Sobolev-type inequalities for a three-term power-law potential in four dimensions

(a) A particle in four dimensions has H = −∇² + V with V = r⁴/4 + 9r³ − 1/r (ħ²/2m = 1). E₀ is its lowest energy with angular momentum ℓ = 1. Bound E₀ from below by integrals over the classically allowed region.
(b) As in (a), with V = r⁴/4 + 9r³ − 6/r.

Bounds are rounded outwards (lower ones down, upper ones up), and integrals are rounded up. Gaps and percentages come from the rounded numbers as printed.

(a) Writing ψ = rYf(r), with Y a spherical harmonic, makes f a radial function in 6 dimensions, with ∇²f = f″ + 5f′/r and weight r⁵.

On the line, a well −v binds with energy at most κ², where κ^(2p − 1) = Cₚ∫vᵖ, C₁ = 1/2, C₂ = 3/16 and C₃ = 5/36 (Keller's sharp form of Sobolev's inequality). In the variable ln r, H ≥ μ says that the well r²(μ − V) binds with κ ≤ 2. V increases, so for μ = V(R) it is enough that Cₚ∫r^(2p − 1)(μ − V)ᵖ dr over (0, R) is at most 2^(2p − 1).

With r = Rs, μ − V = a(1 − s⁴) + b(1 − s³) + k(1/s − 1), where a = R⁴/4, b = 9R³ and k = 1/R. Let Iₚ = ∫r^(2p − 1)(μ − V)ᵖ over (0, R).

I₁ = R²(a/3 + 3b/10 + k/2) = R⁶/12 + 27R⁵/10 + R/2. At R = 1.04, with each term rounded up, that is at most 0.106 + 3.285 + 0.52 = 3.911, within the allowed 4, so E₀ ≥ (1/4)·1.04⁴ + 9·1.04³ − 1/1.04 > 9.45.

I₂ = R⁴(a²/12 + 45ab/308 + 11ak/84 + 9b²/140 + 5bk/42 + k²/12) = R¹²/192 + 405R¹¹/1232 + 729R¹⁰/140 + 11R⁷/336 + 15R⁶/14 + R²/12. At R = 1.21, with each term rounded up, that is at most 0.06 + 2.68 + 35.04 + 0.13 + 3.37 + 0.13 = 41.41, within the allowed 128/3, so E₀ ≥ (1/4)·1.21⁴ + 9·1.21³ − 1/1.21 > 15.65.

I₃ = R⁶(8a³/315 + 1532a²b/23205 + 68a²k/1365 + 179ab²/3120 + 23abk/260 + ak²/24 + b³/60 + 13b²k/330 + 4bk²/105 + k³/60) = R¹⁸/2520 + 1149R¹⁷/30940 + 4833R¹⁶/4160 + 243R¹⁵/20 + 17R¹³/5460 + 207R¹²/1040 + 351R¹¹/110 + R⁸/96 + 12R⁷/35 + R³/60. At R = 1.195, with each term rounded up, that is at most 0.1 + 0.8 + 20.1 + 175.9 + 0.1 + 1.7 + 22.7 + 0.1 + 1.2 + 0.1 = 222.8, within the allowed 1152/5, so E₀ ≥ (1/4)·1.195⁴ + 9·1.195³ − 1/1.195 > 15.03.

Upper bound. The mean energy of any trial state is at least E₀. The state f = e^(−a²r²/2) has ⟨rⁿ⁺²⟩/⟨rⁿ⟩ = (n + 6)/(2a²) and ⟨r⟩ = 15√π/(16a), and kinetic energy 3a². So ⟨H⟩ = 3a² + 3/a⁴ + 945√π/(32a³) − 3√π·a/8, which has a minimum near a = 1.96, and a = 39/20 gives E₀ ≤ 4563/400 + 160000/771147 + 8750√π/2197 − 117√π/160 < 17.38.

So 15.65 ≤ E₀ ≤ 17.38, a gap of 15% of the kinetic energy (11.5). Numerically (uncertified) E₀ ≈ 17.351. On the same scale the lower bounds 9.45, 15.65 and 15.03 miss it by 69%, 15% and 20%, and the upper by 0.25%.

(b) With r = Rs, μ − V = a(1 − s⁴) + b(1 − s³) + k(1/s − 1), where a = R⁴/4, b = 9R³ and k = 6/R.

I₁ = R²(a/3 + 3b/10 + k/2) = R⁶/12 + 27R⁵/10 + 3R. At R = 0.85, with each term rounded up, that is at most 0.032 + 1.199 + 2.55 = 3.781, within the allowed 4, so E₀ ≥ (1/4)·0.85⁴ + 9·0.85³ − 6/0.85 > −1.402.

I₂ = R⁴(a²/12 + 45ab/308 + 11ak/84 + 9b²/140 + 5bk/42 + k²/12) = R¹²/192 + 405R¹¹/1232 + 729R¹⁰/140 + 11R⁷/56 + 45R⁶/7 + 3R². At R = 1.15, with each term rounded up, that is at most 0.03 + 1.53 + 21.07 + 0.53 + 14.87 + 3.97 = 42, within the allowed 128/3, so E₀ ≥ (1/4)·1.15⁴ + 9·1.15³ − 6/1.15 > 8.907.

I₃ = R⁶(8a³/315 + 1532a²b/23205 + 68a²k/1365 + 179ab²/3120 + 23abk/260 + ak²/24 + b³/60 + 13b²k/330 + 4bk²/105 + k³/60) = R¹⁸/2520 + 1149R¹⁷/30940 + 4833R¹⁶/4160 + 243R¹⁵/20 + 17R¹³/910 + 621R¹²/520 + 1053R¹¹/55 + 3R⁸/8 + 432R⁷/35 + 18R³/5. At R = 1.14, with each term rounded up, that is at most 0.1 + 0.4 + 9.5 + 86.8 + 0.2 + 5.8 + 81 + 1.1 + 30.9 + 5.4 = 221.2, within the allowed 1152/5, so E₀ ≥ (1/4)·1.14⁴ + 9·1.14³ − 6/1.14 > 8.492.

Upper bound. The state f = e^(−a²r²/2) has ⟨rⁿ⁺²⟩/⟨rⁿ⟩ = (n + 6)/(2a²) and ⟨r⟩ = 15√π/(16a), and kinetic energy 3a². So ⟨H⟩ = 3a² + 3/a⁴ + 945√π/(32a³) − 9√π·a/4, which has a minimum near a = 2.09, and a = 21/10 gives E₀ ≤ 1323/100 + 10000/64827 + 625√π/196 − 189√π/40 < 10.662.

So 8.907 ≤ E₀ ≤ 10.662, a gap of 13% of the kinetic energy (13.1). Numerically (uncertified) E₀ ≈ 10.6354. On the same scale the lower bounds −1.402, 8.907 and 8.492 miss it by 92%, 13% and 16%, and the upper by 0.20%.